Weighted cluster bounds for the Hubbard model on the square tube at n = 1

Spin-½ electrons move on an infinite one-dimensional lattice with sites A, B, C and D in each cell. Each cell's bonds, with the far end's cell offset in brackets, are of two types:
  α (legs): A–A(1), B–B(1), C–C(1), D–D(1), with t = 1
  β (rungs): A–B, A–D, B–C, C–D, with t = 0.5
Each site has four bonds.

  H = −Σ_bonds t T_ij + Σ_sites (U/2) q_i²,

with T_ij = Σ_σ (c†_iσ c_jσ + h.c.) and q_i = n_i − 1. Here U = 10. There is n = 1 electron per site, and e is the ground-state energy per site. How well do clusters of 2 to 8 sites, and stars, bound e from below?

Bounds are rounded outwards (lower ones down, upper ones up), and levels are rounded down unless marked “about”; a tiny safety margin can shift even round values. Unless stated otherwise, gaps and percentages come from the printed numbers.

Single bonds. Sharing each site's terms equally among its bonds writes H as a sum of two-site operators h.
  α, 4 per cell: h = −T_12 + 1.25(q_1² + q_2²). Its covalent and even ionic singlets form [[0, −2], [−2, 2.5]]. With N = 0 to 4 electrons the lowest levels are 2.5, 0.25, 1.25 − 0.25√89 ≥ −1.1085, 0.25 and 2.5.
  β, 4 per cell: h = −0.5 T_12 + 1.25(q_1² + q_2²). Its covalent and even ionic singlets form [[0, −1], [−1, 2.5]]. The levels are 2.5, 0.75, 1.25 − 0.25√41 ≥ −0.3508, 0.75 and 2.5.
The minima add, so e ≥ [4 × (−1.1085) + 4 × (−0.3508)]/4 = −1.4593.

Stars. Give each site its own terms and half of each of its bonds. Its neighbours then enter through a single orbital 2, with hopping ½√(Σt²).
  Σt² = 2 × 1² + 2 × 0.5², so h = −√0.625 T_12 + 5 q_1², with lowest levels 5, 2.5 − 0.25√110 ≥ −0.1221, 2.5 − 0.5√35 ≥ −0.4581, 2.5 − 0.25√110 ≥ −0.1221 and 5 for N = 0 to 4.
So e ≥ 4 × (−0.4581)/4 = −0.4581.

Upper bounds come from trial states. Uncorrelated sites, filled at random so as to minimize just the on-site terms, have energy 0. A Hartree–Fock state in a doubled cell (local spins up to 0.48, hardly any net spin) gives e ≤ −0.2440. Matrix-product states of bond dimension 16, 40 and 100 give e ≤ −0.2366, −0.2629 and −0.2879. A gap is the distance from a lower bound to −0.2879, relative to the energy 0.2879 gained over the uncorrelated sites.

Anderson's clusters. Averaging a ground state over the lattice's symmetries keeps its energy and gives equivalent terms equal means. All sites are equivalent. So if a cluster operator h has the same total coefficient, for each type of term, as one cell of H, then 4e = ⟨h⟩, which is at least the lowest level λ of h over all sectors of particle number and Sᶻ. Particle–hole symmetry makes a chemical potential unnecessary. A cluster's means refer to the lowest state of h, or to a mixture if there are several. The table gives the lower bound on e when each total is shared equally, and when the shares are optimized. Sites are named by position, so B1 is site B of cell 1.
row | sites | shape | bonds | largest sector | equal weights | optimized | gap | seconds
(a) | A0 B0 A1 | path | 1α 1β | 9 | −1.0213 | −0.8103 | 181% | <0.1
(b) | A0 B0 A1 B1 | 4-ring | 2α 2β | 36 | −0.7308 | −0.7308 | 154% | <0.1
(c) | A0 A1 B1 A2 | star | 2α 1β | 36 | −0.6942 | −0.5001 | 74% | <0.1
(d) | A0 B0 A1 B1 A2 | 4-ring, one dangling site | 3α 2β | 100 | −0.5723 | −0.4604 | 60% | 0.2
(e) | A0 A1 B1 D1 A2 | star | 2α 2β | 100 | −0.7021 | −0.4138 | 44% | 0.1
(f) | A0 B0 A1 B1 A2 B2 | two 4-rings | 4α 3β | 400 | −0.5071 | −0.4216 | 46% | 0.3
(g) | A0 B0 A1 B1 C1 B2 | 4-ring, two dangling sites | 3α 3β | 400 | −0.6335 | −0.4072 | 41% | 0.7
(h) | A0 B0 A1 B1 A2 B2 A3 | two 4-rings, one dangling site | 5α 3β | 1225 | −0.4828 | −0.3927 | 36% | 2
(i) | A0 B0 C0 A1 B1 C1 B2 | two 4-rings, one dangling site | 4α 4β | 1225 | −0.5894 | −0.4010 | 39% | 2
(j) | A0 B0 C0 D0 A1 B1 C1 D1 | six 4-rings | 4α 8β | 4900 | −0.7142 | −0.7142 | 148% | 2
(k) | A0 B0 A1 B1 C1 D1 A2 B2 | three 4-rings | 4α 6β | 4900 | −0.5889 | −0.3848 | 34% | 5
With equal weights (e), (g), (i), (j) and (k) each lose to some smaller cluster. Optimized, (d) with 5 sites beats every equal-weight row. At equal size, optimized (c) beats (b), (e) beats (d), (g) beats (f) and (k) beats (j) despite having fewer bonds.

Number the sites as listed, from 1. Row (a) has bonds α 13, β 12. Its optimized weights round to
  h = −4 T_13 − 2 T_12 + 15.27 q_1² − 0.08 q_2² + 4.81 q_3².
With 0, 1, 2, … electrons the lowest levels are about 20.00, 3.16, −3.243, −3.241, −3.243, 3.16, 20.00. The proved minimum gives e ≥ −3.2428/4 = −0.8107. A separate certificate, not shown, has less rounded coefficients, and its own minimum over all particle numbers gives −0.8103.

Row (e) has bonds α 12 25, β 23 24. Its optimized weights round to
  h = −4(T_12 + T_25)/2 − 2(T_23 + T_24)/2 + 3.04(q_1² + q_5²)/2 + 16.96 q_2².
The levels are about 20.00, 2.43, −0.37, −1.57, −1.655, −1.655, −1.655, −1.57, −0.37, 2.43, 20.00. The proved minimum gives e ≥ −1.6549/4 ≥ −0.4138.

Row (g) has bonds α 13 24 46, β 12 34 45. Its optimized weights round to
  h = −0.06 T_13 − 2.03 T_24 − 1.91 T_46 − 0.17 T_12 − 0.96 T_34 − 0.87 T_45 + 0.17 q_1² + 2.03 q_2² + 0.12 q_3² + 16.37 q_4² − 0.03 q_5² + 1.34 q_6².
The levels are about 20.00, 3.02, 0.00009, −1.27, −1.48, −1.631, −1.629, −1.631, −1.48, −1.27, 0.00009, 3.02, 20.00. The proved minimum gives e ≥ −1.6313/4 ≥ −0.4079. A separate certificate with less rounded coefficients gives −0.4072.

Row (k) has bonds α 13 24 37 48, β 12 34 36 45 56 78. In its certificate, h is the sum over rows of the coefficient times the average of the operators.
operators | equal share | mean at equal shares (uncertified) | optimized coefficient, rounded
T_ij on β bonds, total −2:
  T_12, T_78 | 1/3 | 0.31 | −0.19
  T_34 | 1/6 | 0.10 | −1.1
  T_36, T_45 | 1/3 | 0.16 | −0.71
  T_56 | 1/6 | 0.51 | 0
q_i², total 20:
  q_1², q_2², q_7², q_8² | 1/2 | 0.10 | 2.94
  q_3², q_4² | 1/4 | 0.16 | 17.07
  q_5², q_6² | 1/4 | 0.02 | −0.01
The terms that leave no choice add −4(T_13 + T_24 + T_37 + T_48)/4.
The levels are about 20.00, 10.13, 2.12, 0.84, −0.34, −1.00, −1.538, −1.537, −1.539, −1.537, −1.538, −1.00, −0.34, 0.84, 2.12, 10.13, 20.00. The proved minimum gives e ≥ −1.5395/4 ≥ −0.3849. A separate certificate with less rounded coefficients gives −0.3848. Equal weights let ⟨T_56⟩ exceed ⟨T_34⟩ by 0.41, and the optimum brings both to about 0.22.

Reweighting (k) gains 0.2041, or 68% of its gap at equal weights. By the unrounded bounds of separate runs, reweighting only q_i² gives 47% of that gain and only T_ij gives 6%.

The gap 0.0969 of (k) splits among the terms of H by the difference of their uncertified means:
term | coefficient per site | mean in the bound | in the best trial state | part of the gap
T_ij on α bonds | −1 | 0.665 | 0.463 | 0.202
T_ij on β bonds | −0.5 | 0.220 | 0.161 | 0.030
q_i² | 5 | 0.078 | 0.051 | −0.135

Result: −0.3848 ≤ e ≤ −0.2879, a gap of 34%. The lower bound comes from the separate certificate for row (k). The best mean-field energy found, −0.2440, is too high by 0.0439 to 0.1408.